Lower bounds from smaller clusters, for charges (−1, −1, −1, +3) of masses (5, 5, 2, 1) in a plane

Four point charges move in a continuous plane, with H = Σ pᵢ²/2mᵢ + Σᵢ<ⱼ qᵢqⱼ/rᵢⱼ and ħ = 1. Particles 1 to 4 have charges −1, −1, −1, +3 and masses 5, 5, 2, 1. E is the bottom of the spectrum, at zero total momentum, with identical particles symmetric in space. Labels such as 14 name groups of particles. Bound E by splitting H.

Bounds are rounded outwards (lower ones down, upper ones up). Gaps, and percentages of them, come from the printed numbers.

If H is split into pieces, E is at least the sum of their ground energies. An attraction −g/r with kinetic energy νk²/2, where the momentum k is conjugate to the separation, has the ground energy −2g²/ν. An isolated pair has ν = 1/mᵢ + 1/mⱼ:
attracting pairs | g | ν | energy alone
14, 24 | 3 | 1.2 | −15
34 | 3 | 1.5 | −12

Drop the repulsions (12, 13, 23) and divide each particle's kinetic energy equally among its attractions. Rounded down, the pairs get ν₁₄ = ν₂₄ = 8/15; ν₃₄ = 5/6, so E ≥ −2[2 × 9/(8/15) + 9/(5/6)] = −89.10. Better, particle 4 gives 0.43 to 14, 0.43 to 24 and 0.14 to 34. Then ν₁₄ = ν₂₄ = 0.63; ν₃₄ = 0.64, and E ≥ −2[2 × 9/0.63 + 9/0.64] ≥ −85.27.

At zero total momentum p₁ can be eliminated, and any combination Σcₙpₙ with cⱼ − cᵢ = 1 (and c₁ = 0) is conjugate to the separation of i and j. A semidefinite program picks
k₁₄ = 0.483p₂ + 0.498p₃ + p₄, ν₁₄ = 0.857
k₂₄ = −0.483p₂ + 0.015p₃ + 0.517p₄, ν₂₄ = 0.857
k₃₄ = −0.676p₃ + 0.324p₄, ν₃₄ = 1.066
To three decimals, Σνk² is 0.4p₂² + 0.7p₃² + 1.198p₄² + 0.4p₂·p₃ + 0.4p₂·p₄ + 0.4p₃·p₄, and twice the kinetic energy is 0.4p₂² + 0.7p₃² + 1.2p₄² + 0.4p₂·p₃ + 0.4p₂·p₄ + 0.4p₃·p₄. Unrounded, the latter minus the former is positive semidefinite. So E ≥ −2[2 × 9/0.857 + 9/1.066] ≥ −58.90.

A triple can also keep part of a repulsion. Each takes a positive part of the kinetic form, which fixes its three ν (rounded here, with their shares of the isolated values; the rest of each is spent in triples that lack that pair). Its energy is at least inf (hφ)/φ for its Hamiltonian h and any φ > 0 (Barta). Here log φ is a polynomial of 255 terms in compactified distances, and Bernstein expansions verify the infimum. With optimized shares:
124: potential −1.92/r₁₄ − 1.92/r₂₄ + 1/r₁₂, with ν₁₄ = 0.7347 (61%), ν₂₄ = 0.7347 (61%), ν₁₂ = 0.1847 (46%). Its pair 14 alone would have −10.04, and the triple is above −16.476.
134 (and likewise 234): potential −1.08/r₁₄ − 1.5/r₃₄ + 1/r₁₃, with ν₁₄ = 0.3770 (31%), ν₃₄ = 0.6550 (44%), ν₁₃ = 0.2018 (29%). Its pair 34 alone would have −6.870, and the triple is above −8.867.
So E ≥ −16.476 − 2 × 8.867 ≥ −34.21.

From above, 200 correlated Gaussians give E ≤ −31.99, in ball arithmetic. Relative to that energy:
pieces | E ≥ | gap | seconds
pairs, equal shares | −89.10 | 179% | –
pairs, tuned shares | −85.27 | 167% | –
pairs, mixed momenta | −58.90 | 84% | 0.03
triples | −34.21 | 6.9% | 110
Thus −34.21 ≤ E ≤ −31.99, from the row for triples. Triples close 92% of the gap that pairs leave.

The rest is uncertified. The triples' own trial energies add up to −33.84, so up to about 17% of their gap comes from bounding them, and the rest from the splitting. With the repulsions dropped, the best triples would give about −56.4. In the Gaussian state the repulsion is 6.75 (12) and 9.96 (13, 23), or 62% of the pairs' gap of 26.91. Each triple's mean in that state exceeds its bound. The last column is the loss, relative to |E|, of the best splitting without that triple and its copies.
triple | mean | excess, over all copies | loss without it
124 | −15.835 | 0.641 | 27%
134 (×2) | −8.082 | 1.570 | 41%

The relaxations' optimal ⟨1/r⟩, beside the Gaussian state's:
pairs | coupling | pairs' optimum | triples' optimum | Gaussians
12 | +1 | dropped | 6.2 | 6.75
13, 23 | +1 | dropped | 4.4 | 4.98
14, 24 | −3 | 14.0 | 10 | 10.0
34 | −3 | 11.3 | 7.3 | 6.84